Exactly solvable pieces for the spin-5/2 Heisenberg model on an eight-coordinated tetragonal net, J = (1, 1/2, 3/4)

Spins 5/2 sit on an infinite eight-coordinated tetragonal net. Its 3D cell has four sites (A1 to A4), and A3(0,−1,0) is A3 shifted by (0,−1,0) cells. Each cell's 16 bonds form three symmetry classes:
class 1, J₁ = 1: A1–A3(0,−1,0), A1–A3(0,−1,−1), A2–A4(1,0,0), A2–A4(1,0,−1) (making chains)
class 2, J₂ = 1/2: A1–A1(0,0,1), A2–A2(0,0,1), A3–A3(0,0,1), A4–A4(0,0,1) (making chains)
class 3, J₃ = 3/4: A1–A2, A1–A2(0,0,1), A1–A4, A1–A4(0,0,1), A2–A3, A2–A3(0,0,−1), A3–A4, A3–A4(0,0,1) (making one-dimensional strands)
H = Σ J Sᵢ·Sⱼ counts each bond once, with ħ = 1. Bound the ground-state energy per site, e.

Decimal bounds are rounded outwards (lower ones down, upper ones up). Gaps and percentages come from the printed numbers.

Let cₖ be the mean of ⟨S·S⟩ over class k. The classes have 1, 1 and 2 bonds per site, so e = c₁ + (1/2)c₂ + (3/2)c₃. An operator inequality on a small piece, averaged over its symmetry copies, constrains c₁, c₂ and c₃ in any state. Minimizing e under such constraints gives a lower bound. A piece's sites are numbered as listed, and a sum of spins shares its letter with its quantum number.

Single bonds allow −35/4 ≤ c₁, c₂, c₃ ≤ 25/4, so e ≥ −105/4, with the optimum c = (−35/4, −35/4, −35/4).

Stars.
(a) On the four-arm star {A1, A1(0,0,1), A1(0,0,−1), A3(0,−1,0), A3(0,−1,−1)}, K = S₂+S₃+S₄+S₅ and T = S₁+K give S₁·K = (1/2)T(T+1) − (1/2)K(K+1) − 35/8, with minimum −55/2 at (K, T) = (10, 15/2) (next −25 at (9, 13/2), then −45/2 at (8, 11/2)). Its bonds 1–4, 1–5 (class 1) and 1–2, 1–3 (class 2) give 2c₁ + 2c₂ ≥ −55/2, which the last optimum's −35 violates.
(b) On the six-arm star {A1, A2, A4, A2(0,0,1), A3(0,−1,0), A4(0,0,1), A3(0,−1,−1)}, K = S₂+…+S₇ and T = S₁+K give S₁·K = (1/2)T(T+1) − (1/2)K(K+1) − 35/8, with minimum −40 at (K, T) = (15, 25/2) (next −75/2 at (14, 23/2), then −35 at (13, 21/2)). Its bonds 1–5, 1–7 (class 1) and 1–2, 1–3, 1–4, 1–6 (class 3) give 2c₁ + 4c₃ ≥ −40, which the last optimum's −105/2 violates.
(c) On the eight-arm star {A1, A2, A4, A1(0,0,1), A1(0,0,−1), A2(0,0,1), A3(0,−1,0), A4(0,0,1), A3(0,−1,−1)}, K = S₂+…+S₉ and T = S₁+K give S₁·K = (1/2)T(T+1) − (1/2)K(K+1) − 35/8, with minimum −105/2 at (K, T) = (20, 35/2) (next −50 at (19, 33/2), then −95/2 at (18, 31/2)). Its bonds 1–7, 1–9 (class 1), 1–4, 1–5 (class 2) and 1–2, 1–3, 1–6, 1–8 (class 3) give 2c₁ + 2c₂ + 4c₃ ≥ −105/2, which the last optimum's −70 violates.
By (a), (b) and (c), e = (1/8)(2c₁ + 2c₂) + (1/4)(2c₁ + 4c₃) + (1/8)(2c₁ + 2c₂ + 4c₃) ≥ −55/16 − 10 − 105/16 = −20, now at c = (−15/2, −25/4, −25/4).

Simplices.
(d) On the triangle {A1, A1(0,0,1), A3(0,−1,0)}, T = S₁+S₂+S₃ gives S₁·S₂ + S₁·S₃ + S₂·S₃ = (1/2)T(T+1) − 105/8, with minimum −51/4 at T = 1/2 (next −45/4 at 3/2, then −35/4 at 5/2). Its bonds 1–3, 2–3 (class 1) and 1–2 (class 2) give 2c₁ + c₂ ≥ −51/4, which the last optimum's −85/4 violates.
(e) The triangle {A1, A2, A2(0,0,1)} has the levels of (d). Its bonds 2–3 (class 2) and 1–2, 1–3 (class 3) give c₂ + 2c₃ ≥ −51/4, which the last optimum's −75/4 violates.
By (b), (d) and (e), e = (1/4)(2c₁ + 4c₃) + (1/4)(2c₁ + c₂) + (1/4)(c₂ + 2c₃) ≥ −10 − 51/16 − 51/16 = −131/8, now at c = (−20/3, 7/12, −20/3).

Complete multipartite pieces gain nothing, as c = (−20/3, 7/12, −20/3) still satisfies all 5 inequalities kept for these pieces, which aren't listed here.

Pieces with weighted inner bonds.
(f) On the bow tie {A1, A2, A2(0,0,1), A3(0,−1,0), A3(0,−1,−1)}, K = S₂+S₃, L = S₄+S₅, M = K+L and T = S₁+M give 2S₁·M + S₄·S₅ + S₂·S₃ = T(T+1) − M(M+1) + (1/2)L(L+1) + (1/2)K(K+1) − 105/4, with minimum −85/2 at (K, L, M, T) = (4, 4, 8, 11/2), (4, 5, 9, 13/2) and (5, 5, 10, 15/2) (next −83/2 at (3, 4, 7, 9/2) and (3, 5, 8, 11/2)), up to swapping like groups of sites. Its bonds 1–4, 1–5 (class 1), 2–3, 4–5 (class 2) and 1–2, 1–3 (class 3), counted with their weights, give 4c₁ + 2c₂ + 4c₃ ≥ −85/2, which the last optimum's −313/6 violates.
(g) On the three-triangle windmill {A1, A2, A2(0,0,1), A4, A4(0,0,1), A3(0,−1,0), A3(0,−1,−1)}, K = S₂+S₃, L = S₄+S₅, M = S₆+S₇, N = K+L+M and T = S₁+N give 2S₁·N + S₆·S₇ + S₄·S₅ + S₂·S₃ = T(T+1) − N(N+1) + (1/2)M(M+1) + (1/2)L(L+1) + (1/2)K(K+1) − 35, with minimum −245/4 at (K, L, M, N, T) = (4, 4, 4, 12, 19/2), (4, 4, 5, 13, 21/2), (4, 5, 5, 14, 23/2) and (5, 5, 5, 15, 25/2) (next −241/4), up to swapping like groups of sites. Its bonds 1–6, 1–7 (class 1), 2–3, 4–5, 6–7 (class 2) and 1–2, 1–3, 1–4, 1–5 (class 3), counted with their weights, give 4c₁ + 3c₂ + 8c₃ ≥ −245/4, which the last optimum's −313/4 violates.
By (b), (f) and (g), e = (1/12)(2c₁ + 4c₃) + (1/8)(4c₁ + 2c₂ + 4c₃) + (1/12)(4c₁ + 3c₂ + 8c₃) ≥ −10/3 − 85/16 − 245/48 = −55/4, now at c = (−15/2, 25/4, −25/4).

Trial states give upper bounds.
Put A2 and A4 down and A1 and A3 up, reversing with each step along the first or second axis. Then 4 of 4, 0 of 4 and 8 of 8 bonds are antiparallel, so c = (−25/4, 25/4, −25/4) and e ≤ −25/2 = −12.5.
On each antiparallel bond, with i up and j down, now apply exp(−2iθ SˣᵢSʸⱼ), and write s = sin θ, u = cos θ. These gates commute, and a partner of spin S shortens a site's mean spin by u^(2S). Summing 2S over a site's partners gives m = 30. With g = uᵐ⁻¹, a gated bond's ⟨S·S⟩ is multiplied by gᵢgⱼ + s(gᵢ + gⱼ), and any other's by u^(2S) for each partner that its ends don't share:
  c₁ = −(25/4)u⁵⁸ − (25/2)su²⁹
  c₂ = (25/4)u³⁰
  c₃ = −(25/4)u⁵⁸ − (25/2)su²⁹
At s = 0.04, c ≈ (−6.4549, 6.1017, −6.4549) and e ≤ −13.0864.

Each row keeps the pieces above it, except in the last column. Gaps run from the exact fractions above to the −13.0864 of the gated state, relative to its magnitude.
pieces added | inequalities kept for these pieces (the strongest for each left side) | e ≥ | gap | e ≥ from these and single bonds
single bonds | 6 | −26.2500 | 101% | −26.2500
stars | 18 | −20.0000 | 53% | −20.0000
simplices | 2 | −16.3750 | 25% | −19.5000
complete multipartite pieces | 5 | −16.3750 | 25% | −21.5625
pieces with weighted inner bonds | 633 | −13.7500 | 5.1% | −13.7500
The last column also rests on:
  2c₁ + 2c₂ ≥ −30, from equal weights on the square {A1, A3(0,−1,0), A1(0,0,1), A3(0,−1,−1)} (opposite corners first)
  2c₁ + 4c₃ ≥ −85/2, from equal weights on the complete bipartite graph of 2 + 3 sites {A1, A1(0,0,1), A2(0,0,1), A3(0,−1,0), A4(0,0,1)}
  8c₃ ≥ −55, from equal weights on the complete bipartite graph of 2 + 4 sites {A1, A3, A2, A4, A2(0,0,1), A4(0,0,1)}
  for simplices, e = (3/2)c₃ + (1/2)(2c₁ + c₂) ≥ −105/8 − 51/8 = −39/2
  for complete multipartite pieces, e = (1/4)(2c₁ + 2c₂) + (1/4)(2c₁ + 4c₃) + (1/16)(8c₃) ≥ −15/2 − 85/8 − 55/16 = −345/16
  for pieces with weighted inner bonds, e = (1/8)(−c₂) + (1/8)(4c₁ + 2c₂ + 4c₃) + (1/8)(4c₁ + 3c₂ + 8c₃) ≥ −25/32 − 85/16 − 245/32 = −55/4
Of the inequalities kept in all rows together, 648 aren't printed above, as no bound in the table needs them.

So −13.7500 ≤ e ≤ −13.0864. The gated state leaves slack 1.2706 in (b), 3.0642 in (f) and 2.0963 in (g). Multiplied by 1/12, 1/8 and 1/12, that is 16%, 58% and 26% of the gap of 0.6636. With e ≤ −13.0864, single bonds and the lettered inequalities force c₁ ≤ −4.845; c₂ ≥ 0.941; −7.578 ≤ c₃ ≤ −4.922.

Varying J₃ alone also uses:
  16c₁ + 5c₂ ≥ −375/4, from weights 8 (1–2, 1–3) and 5 (2–3) on the triangle {A1, A3(0,−1,0), A3(0,−1,−1)}
  4c₁ + 2c₂ ≥ −47/2, from weights 2 (3–4) and 1 (1–3, 1–4, 2–3, 2–4) on the braced square {A1(0,0,1), A3(0,−1,−1), A1, A3(0,−1,0)}
  5c₁ + 2c₂ ≥ −117/4, from weights 3 (3–4) and 1 (1–3, 1–4, 2–3, 2–4) on the braced square {A1(0,0,1), A3(0,−1,−1), A1, A3(0,−1,0)}
  2c₂ + 8c₃ ≥ −85/2, from weights 2 (1–2, 1–3, 1–4, 1–5) and 1 (2–3, 4–5) on the bow tie {A1, A2, A2(0,0,1), A4, A4(0,0,1)}
  16c₁ + 15c₂ + 32c₃ ≥ −965/4, from weights 8 (1–2, 1–3, 1–4, 1–5, 1–6, 1–7) and 5 (2–3, 4–5, 6–7) on the three-triangle windmill {A1, A2, A2(0,0,1), A4, A4(0,0,1), A3(0,−1,0), A3(0,−1,−1)}
The bound is then a broken line:
J₃ | optimal c | e ≥
0 to 8/43 | (−23/4, −1/4, −291/64) | −47/8 − (291/32)J₃
8/43 to 3/10 | (−165/28, 3/28, −65/14) | −327/56 − (65/7)J₃
3/10 to 1/2 | (−25/4, 5/4, −5) | −45/8 − 10J₃
1/2 to 1 | (−15/2, 25/4, −25/4) | −35/8 − (25/2)J₃
1 to 2 | (−25/4, 25/4, −55/8) | −25/8 − (55/4)J₃